Two qubits with XY exchange, and two modes with transverse and quadrature coupling

With Pauli matrices X, Y, Z and untruncated oscillators a and b, in units of a's quantum,
H = Z₁ + Z₂ + X₁X₂ + Y₁Y₂ + a†a + 2b†b + 0.4(X₁ − X₂)(a + a†) + [0.4i(Y₁ + Y₂)b† + h.c.].
Bound the ground energy E from below, by sums of squares and by constraints on the ground state's moments.

Bounds are rounded outwards (lower ones down, upper ones up). Gaps and percentages come from the printed numbers, unless stated otherwise.

H is real and commutes with Z₁Z₂(−1)^(a†a + b†b) and the relabelling (2 → 1, 1 → 2, a → −a). A Ritz state with up to 10 quanta gives E ≤ −2.42443098, which is S ≈ 0.424 below the uncoupled level at −2.000. Dropping the squares A†A with A = 0.4(X₁ − X₂) + a and 2A†A with A = 0.2i(Y₁ + Y₂) + b leaves −0.48 + Z₁ + Z₂ + 1.32X₁X₂ + 0.84Y₁Y₂, so E ≥ −2.6400, a gap of 0.51 S.

Any other squares A†A may be dropped too, if what remains acts on the qubits alone. Letting A combine a, a†, b, b† and qubit operators of the same symmetry gives −2.4677, closing 80% of that gap. Further terms in A, the best pair first, with the runners-up in brackets:
Z₁Z₂b and Z₁Z₂b†: −2.4476, 89% closed (in their place, the pair with Y₁Y₂b would reach about −2.4479 and that with Z₁Z₂a −2.4502).
Z₁Z₂a and Z₁Z₂a†: −2.4296, 98% closed (in their place, the pair with Y₁Y₂a would reach about −2.4340 and that with (Z₁b − Z₂b) −2.4440).
(Z₁b − Z₂b) and (Z₁b† − Z₂b†): −2.4264, 99% closed (in their place, the pair with (Z₁a − Z₂a) would reach about −2.4264 and that with (i(X₁Y₂b − Y₁X₂b)) −2.4266).

Pruned and rounded, such a certificate is H = R + Σ Qᵢⱼvᵢ†vⱼ, with Q positive semidefinite and given by its lower triangle:
v = (X₁ − X₂, i(Y₁ − Y₂), X₁Z₂ − Z₁X₂, i(Y₁Z₂ − Z₁Y₂), a, a†, Z₁Z₂a, Z₁Z₂a†),
Q = [0.164; −0.135, 0.159; 0.115, −0.147, 0.159; −0.124, 0.115, −0.135, 0.164; 0.17, −0.037, −0.037, −0.03, 0.49; 0.03, −0.037, 0.037, −0.03, 0, 0.01; −0.03, −0.037, −0.037, 0.17, 0.009, 0, 0.49; −0.03, 0.037, −0.037, 0.03, 0, −0.009, 0, 0.01].
v = (i(Y₁ + Y₂), X₁Z₂ + Z₁X₂, b, Z₁Z₂b, Z₁Z₂b†),
Q = [0.285; 0.267, 0.285; 0.164, 0.036, 0.99; 0.036, 0.164, 0, 0.989; −0.072, −0.072, 0, 0, 0.021].
Expanding reproduces H's terms with oscillators, here up to adjoints and relabelling:
X₁a: 0.17 + 0.03 + 0.17 + 0.03 = 0.4
iY₁b: −0.164 − 0.164 − 0.072 = −0.4
a†a: 0.49 + 0.01 + 0.49 + 0.01 = 1
b†b: 0.99 + 0.989 + 0.021 = 2
iY₁a: 0.037 − 0.037 + 0.037 − 0.037 = 0
X₁Z₂a: −0.037 + 0.037 − 0.037 + 0.037 = 0
iY₁Z₂a: 0.03 − 0.03 + 0.03 − 0.03 = 0
X₁Z₂b: 0.036 − 0.072 + 0.036 = 0
Z₁Z₂a†a: 2·0.009 − 2·0.009 = 0
What remains is R = −2.473 + 0.002Z₁Z₂, whose lowest eigenvalue gives E ≥ −2.475. This short version closes 77% of the first gap.

Allowing every A that is linear in the oscillators is the same as minimizing ⟨H⟩ over moments of degree 2 with all ⟨A†A⟩ ≥ 0, and gives −2.4261. An eigenstate also has ⟨[H, O]⟩ = 0, which that optimum violates. Of the most violated cases, these four gain most, with shares from unrounded bounds:
[H, X₁a] = −0.4 + 0.4X₁X₂ − X₁a + 2iY₁a − 2iZ₁Y₂a − 0.8(Z₁ab − Z₁b†a) has the mean 0.012. Imposed alone, it closes 6.6% of what is left.
[H, X₁Z₂a] = −0.4Z₂ + 0.4iX₁Y₂ − 2iY₂a − X₁Z₂a + 2iY₁Z₂a + 0.8i(X₁Y₂a² + X₁Y₂a†a) + 0.8(X₁X₂ab − X₁X₂b†a − Z₁Z₂ab + Z₁Z₂b†a) has the mean −0.0069. Imposed alone, it closes 1.7% of what is left.
[H, iY₁Z₂a] = −0.4(Y₁Y₂ + Z₁Z₂) − 2X₂a + 2X₁Z₂a − iY₁Z₂a − 0.8(Y₁Y₂a² + Y₁Y₂a†a + Z₁Z₂a² + Z₁Z₂a†a) + 0.8i(Y₁X₂ab − Y₁X₂b†a) has the mean 0.012. Imposed alone, it closes under 1% of what is left.
[H, iY₁a] = −0.4Z₁ + 0.4iY₁X₂ + 2X₁a − iY₁a − 2Z₁X₂a − 0.8(Z₁a² + Z₁a†a) has the mean −0.0069. Imposed alone, it closes under 1% of what is left.
A ground state has ⟨O†[H, O]⟩ ≥ 0 as well, since O cannot lower its energy. The cases that limit the fourth moments are
O = a²: ⟨0.8(X₁a†²a − X₂a†²a) + 2a†²a²⟩ ≤ 0.
O = ab: ⟨0.4i(Y₁a†b†a + Y₂a†b†a) + 0.4(X₁a†b†b − X₂a†b†b) + 3a†b†ab⟩ ≤ 0.
O = b²: ⟨0.8i(Y₁b†²b + Y₂b†²b) + 4b†²b²⟩ ≤ 0.

In the table O runs over the products whose commutator fits the degree, and ⟨Oᵢ†[H, Oⱼ]⟩ is a positive matrix.
constraints | moments | lower bound | gap/S | time
degree 2: squares | 38 | −2.4261 | 0.0039 | 10 ms
and [H, O] | 38 | −2.4256 | 0.0028 | 20 ms
and O†[H, O] | 38 | −2.4256 | 0.0028 | 30 ms
degree 4: squares alone | 157 | −2.4261 | 0.0039 | 0.1 s
and O†[H, O] for O = a², ab, b² | 157 | −2.4244352 | 1.0e-5 | 0.1 s
and [H, O] | 157 | −2.42443181 | 2.0e-6 | 0.1 s
and O†[H, O] | 157 | −2.42443099* | 2.4e-8 | 0.3 s
*Proved, but the solver was too inaccurate to tell whether these constraints give more.
Squares of degree 4 alone gain nothing, as their quartic terms cannot cancel. The solver's residuals are bounded with the ground state's ‖aᵏψ‖ ≤ 0.8ᵏ and ‖bᵏψ‖ ≤ 0.4ᵏ, which follow from taking those powers for O. Maximizing ⟨H⟩ under the last row's constraints gives E ≤ −2.4228 with no trial state.

With ⟨H⟩ held below the Ritz bound, the sixth row encloses these moments of the equal mixture of ground states:
moment | first row's optimum (uncertified) | proved
⟨Z₁⟩ | −0.209 | [−0.2266, −0.2260]
⟨X₁X₂⟩ | −0.880 | [−0.8646, −0.8640]
⟨Y₁Y₂⟩ | −0.620 | [−0.6021, −0.6015]
⟨X₁a⟩ | −0.563 | [−0.5574, −0.5573]
⟨iY₁b⟩ | 0.021 | [0.0221, 0.0223]
⟨a²⟩ | 0.451 | [0.4458, 0.4459]
⟨a†a⟩ | 0.421 | [0.4165, 0.4166]
⟨b†b⟩ | 0.002 | [0.0025, 0.0026]